Energy bounds for the spin-½ transverse-field Ising chain with nickel-mean bonds

An infinite chain has spins Sₙ of length ½ (ħ = 1). A bond of type A adds −SˣₙSˣₙ₊₁ to H, and one of type B adds −0.75 SˣₙSˣₙ₊₁. Each site adds −0.25 Sᶻₙ. The letters are those of the infinite word that A → ABBB, B → A generates. Bound the ground-state energy per site, e.

Bounds are rounded outwards (lower ones down, upper ones up). Gaps come from the printed bounds.

The word begins ABBBAAAABBBABBBABBBABBBA. The letter counts transform by [[1, 1], [3, 0]], with leading eigenvalue (1 + √13)/2, so A and B have frequencies (−1 + √13)/6 and (7 − √13)/6. Counting longer words in the substituted ones gives theirs likewise. Share each term equally among the windows of three spins that hold it. H is the sum of the windows' operators, so e is at least the mean of their lowest levels.

bonds | frequency | operator | lowest level
AA | (−5 + 2√13)/9 | −0.5 Sˣ₁Sˣ₂ − 0.5 Sˣ₂Sˣ₃ − (1/12) Sᶻ₁ − (1/12) Sᶻ₂ − (1/12) Sᶻ₃ | −0.2715
AB | (7 − √13)/18 | −0.5 Sˣ₁Sˣ₂ − 0.375 Sˣ₂Sˣ₃ − (1/12) Sᶻ₁ − (1/12) Sᶻ₂ − (1/12) Sᶻ₃ | −0.2440
BA | (7 − √13)/18 | −0.375 Sˣ₁Sˣ₂ − 0.5 Sˣ₂Sˣ₃ − (1/12) Sᶻ₁ − (1/12) Sᶻ₂ − (1/12) Sᶻ₃ | −0.2440
BB | (7 − √13)/9 | −0.375 Sˣ₁Sˣ₂ − 0.375 Sˣ₂Sˣ₃ − (1/12) Sᶻ₁ − (1/12) Sᶻ₂ − (1/12) Sᶻ₃ | −0.2171

So e ≥ −0.2407.

From above, cut the chain into blocks in symmetrized ground states, so that cut bonds average to zero. For example, open blocks have ground energies −0.354 for A, −0.313 for B, −0.857 for AAA, −0.808 for AAB, −0.757 for ABB, −0.760 for BAB and −0.710 for BBB. Optimized cuts give e ≤ −0.166 for blocks of up to 2 spins, −0.194 for 4, −0.206 for 6, −0.213 for 8, −0.217 for 10, −0.219 for 12 and −0.222 for 14. With up to six, the main blocks are AAAAB (22% of the spins), BAAAA (19%) and ABBBA (17%). After 8 substitutions A and B become blocks of 1159 and 508 spins that tile the chain with the frequencies of A and B. On them, matrix-product states of bond dimension 16 have energies of at most −270.68 and −118.26, so the mean energy over the mean length gives e ≤ −0.23327.

In the optimized lower bounds below, each window may pass to the next any operator on their common spins, which can beat the shares printed above. A gap is the distance to −0.23327, as a fraction of |e| ≈ 0.23327.

spins | words | equal shares | gap | optimized | gap | time
3 | 4 | −0.2407 | 3.2% | −0.2381 | 2.1% | 0.2 s
4 | 7 | −0.2380 | 2.0% | −0.2353 | 0.87% | 0.3 s
5 | 9 | −0.2367 | 1.5% | −0.23418 | 0.39% | 0.7 s
6 | 10 | −0.2361 | 1.2% | −0.23379 | 0.22% | 5 s

Hence −0.23379 ≤ e ≤ −0.23327. The lower bound comes from the optimized windows of six spins in this table, by a separate certificate that is not printed.